Ground state of 19 particles with the Coulomb repulsion 1/r in a hard-walled disc

19 identical classical particles are confined to the disc ρ ≤ 1 in 2 dimensions. Each of the 171 pairs adds v = 1/r, with r the straight-line distance. Enclose the lowest energy E₀ over all configurations.

Bounds, including the cost of any other n, are rounded outwards (lower ones down, upper ones up). Gaps come from the printed bounds.

The tangent in r² at r = 1.45 gives v ≥ 1.0344 − 0.16401r² (rounded outwards). All points lie in a ball of squared radius 1, so Σ_pairs r² ≤ 361, and E₀ ≥ 117.6. A regular 19-gon at ρ = 1 has the distances 0.329, 0.649, 0.952, 1.228, 1.471, 1.674, 1.832, 1.939, 1.993. Unrounded, they give v = 3.0378, 1.5399, 1.0505, 0.81405, 0.67960, 0.59725, 0.54599, 0.51578, 0.50171, so E₀ ≤ 176.37.

The best of 600 numerical descents (no symmetry), with its particles grouped by ρ, and with distances and energies from the unrounded positions:
particles | ρ | azimuths φ (°) | nearest r | Σv within
3 | 0.393 | 34 154 274 | 0.61 to 0.62 | 4.4104
16 | 1 | 0 23 46 68 90 113 135 158 181 203 225 247 270 293 316 338 | 0.38 to 0.39 | 118.0711
Pairs between rows add 50.0132. The total, verified and rounded up, gives E₀ ≤ 172.495.

Let K(x, x′) = Σ_m K_m(ρ, ρ′) cos m(φ − φ′). If each K_m is a positive semidefinite form in a few functions of ρ, then Σ_ij K, with i = j included, is a sum of squares. Subtracting it and sharing the one-body terms among the pairs gives E₀ ≥ 171 min [v − 2K(x, x′) + W(x) + W(x′)] with W = −K(x, x)/18. With functions adapted to the trial configuration above, a semidefinite program picks K at sampled positions, and the minimum is then bounded rigorously on small cells that cover all positions. Its dual, the relaxed optimum, is a pair distribution that no configuration need have. The table gives its (uncertified) particle count and mean ρ in zones cut midway between the rows above. Gaps are relative to 19a|v′(a)| = 49.1, with a = 0.387 the median nearest distance.
functions for m = 0, 1, … | relaxed optimum | lower bound | gap | seconds
3 2 1 1 | 0.02 at 0.35, 18.98 at 1 | 146.8 | 52% | 3.9
4 2 2 2 1 1 1 | 1.01 at 0.01, 17.99 at 1 | 164.39 | 17% | 4.5
5 4 3 3 2 2 2 1 1 1 1 | 2.01 at 0.31, 16.99 at 1 | 171.29 | 2.5% | 6.5
7 6 5 5 4 4 3 3 2 2 2 1 1 1 1 1 | 2.53 at 0.36, 16.47 at 1 | 172.406 | 0.18% | 9.2
9 8 7 7 6 6 6 5 5 4 4 3 3 3 2 2 2 1 1 1 1 1 | 2.53 at 0.36, 16.47 at 1 | 172.409 | 0.18% | 9.3

A harmonic costs nothing on a thin ring where its own sum vanishes. On the trial's largest row, the unrounded angles give Σ_ij cos m(φ − φ′) = 5×10⁻⁹, 0, 0.02, 3×10⁻⁸, 0, 0.0002, 4×10⁻⁶, 0, 3×10⁻⁶, 0.001, 0, 2×10⁻⁷, 0.38, 5×10⁻⁹ for m = 1 to 14. Of the best kernel's gap of 0.086 (with shares from unrounded values), 31% is the trial's Σ_ij K, led by m = 0 (27%). Passing from sampled positions to whole cells loses 21%, and the rest is pairs above the minimum.

The number n of particles with ρ < 0.6875 is 3 in the trial and 2.53 in the best kernel's relaxed optimum. Once n is fixed, pairs with two, one or no particles there can have separate minima. For n = 3 a new kernel gives 3 × 1.047775 + 48 × 1.020014 + 120 × 1.003101 ≥ 172.476. One more kernel is made for n = 0 to 2 together and one for n = 4 to 19 together (24 s in all), and each n takes the best bound from any kernel, the earlier ones included:
n | E, at least
0 | 173.140
1 | 173.061
2 | 172.518
3 | 172.476
4 | 173.354
5 | 174.629
6 to 19 | 176.025
Every ground state thus has n = 3, and any other n costs at least 0.023 more. In all, 172.476 ≤ E₀ ≤ 172.495, a gap of 0.039% against the tangent's 112%.